Extended Bose–Hubbard model on the triangular superlattice at filling 1

Each site of the infinite triangular superlattice (a triangular lattice with A on one of its three sublattices and B on the others) holds any number of bosons, n = b†b. An A site (1/3 of all) has 6 AB bonds, and a B site has 3 AB bonds and 3 BB bonds.
H = −Σ_AB K_ij − Σ_BB K_ij + 6 Σ_AB n_i n_j + 6 Σ_BB n_i n_j + Σ u_i, with K_ij = b_i†b_j + h.c. and u = 20n(n − 1), to which B sites add 30n.
Bound e, the lowest energy per site at mean density ⟨n⟩ = 1.

Bounds and percentage ranges are rounded outwards (lower ends down, upper ends up). Gaps and other percentages come from the printed numbers.

Anderson's bound writes H as a sum of overlapping cluster Hamiltonians h, each at least its lowest level. A chemical potential handles the density: replacing u by v = u − 62n shifts e by −62. Each h conserves N = Σ n, so small N can be diagonalized (levels at or near the minimum are rounded down, to certified floors). For the tail of large N, h is bounded by a sum of one-site floors, since ±K_ij ≤ n_i + n_j, and n_i n_j ≥ 0.
An AB bond, from A to B, has h = −K₁₂ + 6n₁n₂ + (1/6)v₁ + (1/6)v₂. On |0, 2⟩, |1, 1⟩, |2, 0⟩ it is [−4, −√2, 0; −√2, −29/3, −√2; 0, −√2, −14]. For N = 0…5 the lowest levels are 0, −10.526, −14.4369, −11.753, −2.501, 13.281. For whole n the floor is (10/3)n² − (44/3)n ≥ 8n − 38 on A and (10/3)n² − (29/3)n ≥ 8n − 23 on B, so h ≥ 8N − 61, which is at least −13 from N = 6 on.
A BB bond has h = −K₁₂ + 6n₁n₂ + (1/6)(v₁ + v₂). On |1, 1⟩, |2, 0⟩ (symmetrized) it is [−14/3, −2; −2, −4]. For N = 0…4 the lowest levels are 0, −6.333, −6.361, −0.07, 12.543. For whole n the floor is (10/3)n² − (29/3)n ≥ 8n − 23 on each end, so h ≥ 8N − 46, which is at least −6 from N = 5 on.
So e ≥ 62 + 2 × (−14.4369) − 6.361 ≥ 26.765.

Trial states bound e from above. The best Gutzwiller product of one-site states that was found has probabilities P(0), P(1), … ≈ <0.001, 0.016, 0.973, 0.011, <0.001, … with |⟨b⟩| = 0.36 on 1 of 3 sites, and 0.043, 0.952, 0.005, <0.001, … with |⟨b⟩| = 0.30 on 1 of 3 sites, and 0.957, 0.043, <0.001, … with |⟨b⟩| = 0.21 on 1 of 3 sites. From its unrounded amplitudes, on-site energy 23.5359, neighbours' interaction 12.2782 and hopping −0.4879 give e ≤ 35.327. Products of clusters of 2 sites, holding 1/6 of the AB bonds and 1/6 of the BB bonds, give 35.258. Those of 3 sites, holding 1/3 of the AB bonds and 1/3 of the BB bonds, give 35.173. Those of 4 sites, holding 5/12 of the AB bonds and 5/12 of the BB bonds, give 35.127.

In the table, a cluster's bonds first have equal weights within a class, each with its share of its ends. Then each u, n, K_ij and n_i n_j gets its own weight. The chemical potential is optimized for every entry. Sectors up to the listed N are certified one by one, on symmetric states, which hold the lowest level by Perron–Frobenius. A star is all the bonds at one site. An asterisk means that the tail's floor is reached, so a higher N could do better. Gaps from the reweighted bounds to 35.127 are relative to T = 1.26, the size of the hopping energy in the cluster product.
clusters | sites | N ≤ | states in the largest sector | e ≥ (equal) | e ≥ (reweighted) | gap | seconds
bonds | 2, 2 | 24 | 25 | 26.765 | 30.980 | 329% | 0.3
triangles | 3 | 10 | 36 | 32.223 | 32.223 | 230% | 0.08
two triangles on one bond | 4, 4 | 15 | 444 | 32.828 | 33.534 | 126% | 2
stars | 7, 7 | 32 | 122584 | 29.735 | 34.000* | 89% | 250

For the stars, leaving the weights of n, of u or of the bonds unoptimized gives 33.024, 33.960 or 33.966. With all weights free, also making equivalent sites agree on every P(n) up to n = 4 gives 34.002. Thus 34.002 ≤ e ≤ 35.127, and the Gutzwiller bound is too high by 15% to 106% of T.

With the hopping scaled by s, using reweighted two triangles on one bond:
s | e ≥ | Gutzwiller e ≤ | its largest |⟨b⟩|
1/4 | 35.241 | 35.334 | 0
1/2 | 34.915 | 35.334 | 0
3/4 | 34.328 | 35.334 | 0
5/4 | 32.602 | 34.823 | 0.82
3/2 | 31.579 | 34.093 | 0.91
2 | 29.370 | 32.396 | 1.03
As e is concave in s, the true hopping energy at s = 1 is at least (29.37 − 35.127)/1 = −5.757 and at most (35.127 − 35.241)/0.75 = −0.152.